Is there a complete gap above band 3 of a hexagonal lattice with space group P3̄m1?

An atom in the infinite continuum has H = −∇² + V with

V = 0.4 cos z + 0.1 [cos(x + z) + cos(y − z) + cos(x − y − z)].

The coordinates are the phases bᵢ·r of the cell's reciprocal basis, so ∇² = ∂x² + ∂x∂y + ∂y² + 0.5∂z², with energies in units of ħ²b₁²/2m. Reciprocal vectors G = (h, j, l) have integer entries, and |G|² = h² + hj + j² + 0.5l². Bound Δ = min E₄(k) − max E₃(k), over the whole Brillouin zone of the primitive cell. Γ is the point k = 0.

Bounds are rounded outwards (lower ones down, upper ones up), and squared distances are rounded up. Percentages and bounds on Δ come from the printed numbers, unless marked “before rounding” or “by slope”.

Term by term, V ≥ v = −(0.4×1 + 0.1×3) = −0.7. Treated as separate oscillators (uncertified), the wells give Δ ≈ 0.25.

well at (in units of π) | per primitive cell | V | curvatures κ | quanta √(2κ) | lowest level
(0, 0, 1) | 1 | −0.700 | 0.150, 0.150, 0.350 | 0.548, 0.548, 0.837 | 0.267
(2/3, 4/3, 0.74) | 2 | −0.361 | 0.0416, 0.0416, 0.180 | 0.288, 0.288, 0.600 | 0.227

Symmetry and time reversal leave 1/12 of the zone, a polyhedron with corners A = (0, 0, 1/2), A′ = (0, 0, −1/2), L = (1/2, 0, 1/2), L′ = (1/2, 0, −1/2), H = (1/3, 1/3, 1/2) and H′ = (1/3, 1/3, −1/2), where |k|² ≤ 11/24. Plane waves up to a cutoff give upper bounds. On the rest H(k) ≥ d(G) = (|G| − |k|max)² − 0.7. If every d exceeds 1, subtracting Σ V|G⟩⟨G|V/(d − 1) over them (Schur) gives a lower matrix, whose levels below 1 are lower bounds at every k. Where a coarse search puts the edges, the two matrices give:

G² up to | waves | least d | E₃ at A | E₄ at (1/6, 1/6, −1/2)
2 | 23 | (√3 − 0.677)² − 0.7 ≈ 0.4 | ≤ 0.837, no lower bound | ≤ 0.524, no lower bound
4.5 | 73 | (√5 − 0.677)² − 0.7 ≈ 1.7 | [0.8082, 0.8127] | [0.5047, 0.5076]
7.5 | 157 | (√8 − 0.677)² − 0.7 ≈ 3.9 | [0.811525, 0.811540] | [0.506725, 0.506739]

With 157 waves, the symmetry points and corners show that Δ ≤ 0.532 − 0.811 = −0.279:

k | levels for V = 0 | lower bands, roughly | E₃ | E₄
Γ | 0, 1/2 (×2), 1 (×6) | −0.14, 0.46 | [0.580, 0.581] | [0.822, 0.823]
A | 1/8 (×2), 9/8 (×14) | −0.12, 0.26 | [0.811, 0.812] | [0.854, 0.855]
M = (1/2, 0, 0) | 1/4 (×2), 3/4 (×6) | 0.08, 0.14 | [0.578, 0.579] | [0.613, 0.614]
K = (1/3, 1/3, 0) | 1/3 (×3), 5/6 (×6) | 0.14, 0.22 | [0.218, 0.219] | [0.788, 0.789]
L | 3/8 (×4) | 0.10, 0.16 | [0.488, 0.489] | [0.531, 0.532]
H | 11/24 (×6) | 0.15, 0.25 | [0.245, 0.246] | [0.592, 0.593]

In between, use that H(k) − |k|² is affine in k. Cut the domain into eight cells and freeze the three lowest states of each centre. Their top Ritz value is at least E₃ and convex in k, so the corners prove E₃ ≤ 0.935:

corners (worst 6 cells) | top Ritz value there
A, (0, 0, 0), (1/4, 0, 0), (1/6, 1/6, 0) | 0.935, 0.759, 0.554, 0.569
(0, 0, 0), A′, (1/4, 0, 0), (1/6, 1/6, 0) | 0.769, 0.931, 0.547, 0.564
(1/4, 0, 0), A′, L′, (1/6, 1/6, 0) | 0.582, 0.906, 0.524, 0.600
A, L, H, H′ | 0.906, 0.630, 0.332, 0.600
A, L, (1/4, 0, 0), (1/6, 1/6, 0) | 0.904, 0.519, 0.563, 0.579
(1/6, 1/6, 0), A′, L′, H′ | 0.603, 0.875, 0.514, 0.565

For E₄, cut the domain afresh, and in each cell add to the lower matrix a large multiple of the projector on the centre's three lowest states. That has rank three, so the least eigenvalue μ is still at most E₄. For any point c, μ − |k − c|² is concave in k, so its least value at the corners bounds the whole cell. With rounded entries this gives E₄ ≥ 0.281:

corners (worst 6 cells) | μ there | c | squared distance to c | least difference
A, L, H, (1/6, 1/6, 0) | 0.824, 0.498, 0.282, 0.484 | (0.33, 0.33, 0.49) | 0.327, 0.082, 0.001, 0.201 | 0.281
(1/6, 1/6, 0), L, L′, H′ | 0.551, 0.414, 0.454, 0.516 | (0.48, 0.04, 0.04) | 0.076, 0.107, 0.147, 0.211 | 0.305
A, L, L′, (1/6, 1/6, 0) | 0.814, 0.451, 0.417, 0.490 | (0.5, 0, −0.03) | 0.391, 0.141, 0.111, 0.084 | 0.306
(1/6, 1/6, 0), L, H, H′ | 0.549, 0.453, 0.522, 0.488 | (0.42, 0.16, 0.03) | 0.063, 0.130, 0.133, 0.163 | 0.323
(1/6, 1/6, 0), (1/6, 1/6, −1/2), L′, H′ | 0.514, 0.413, 0.512, 0.510 | (0.17, 0.17, −0.45) | 0.102, 0.002, 0.083, 0.082 | 0.411
(1/4, 0, 0), A′, L′, (1/6, 1/6, 0) | 0.582, 0.824, 0.483, 0.452 | (0.31, 0.1, −0.21) | 0.042, 0.180, 0.070, 0.038 | 0.413

Conversely, E₃ ≥ 0.811525 at A′ and E₄ ≤ 0.443046 at about (0.219, 0.219, −0.498), found by the bisection below, so Δ ≤ −0.368479. The slack is the distance to that, as a share of its size. Now bisect the worst cell repeatedly, each half keeping its parent's bound if that is better. Here the corner values and distances aren't rounded. For comparison, the last column uses only that √(E + 0.7) has slope at most 1 in k, with at least as many cells.

cells | max E₃ ≤ | min E₄ ≥ | Δ ≥ | slack | time | Δ ≥, by slope
3 + 3 | 1.130 | 0.017 | −1.113 | 202% | 72 ms | −2.483
8 + 8 | 0.935 | 0.282 | −0.653 | 77% | 0.3 s | −1.858
40 + 40 | 0.849 | 0.427 | −0.422 | 15% | 1.4 s | −1.021
200 + 200 | 0.8126 | 0.4399 | −0.3727 | 1.1% | 7.0 s | −0.600
800 + 800 | 0.811540 | 0.443020 | −0.368520 | 0.011% | 27 s | −0.466

So −0.368520 ≤ Δ ≤ −0.368479, and the bands overlap. Before rounding, the cutoff's uncertainty in the two levels behind the upper bound makes up 61% of this interval. Discarding the cells whose bounds rule them out puts the maximum within 0.014 of A′ and the minimum within 0.060 of (0.219, 0.219, −0.498), up to symmetry, so the overlap is indirect. The symmetry points and corners alone overestimate Δ by at least 0.531 − 0.812 + 0.3684 = 0.0874.

The same proof at other depths gives:

V scaled by | max E₃ | min E₄ | Δ
0.5 | [0.976, 0.978] | [0.445, 0.452] | [−0.533, −0.524]
1 | [0.811525, 0.811540] | [0.443020, 0.443046] | [−0.368520, −0.368479]
1.5 | [0.636, 0.640] | [0.411, 0.423] | [−0.229, −0.213]
2 | [0.456, 0.462] | [0.331, 0.339] | [−0.131, −0.117]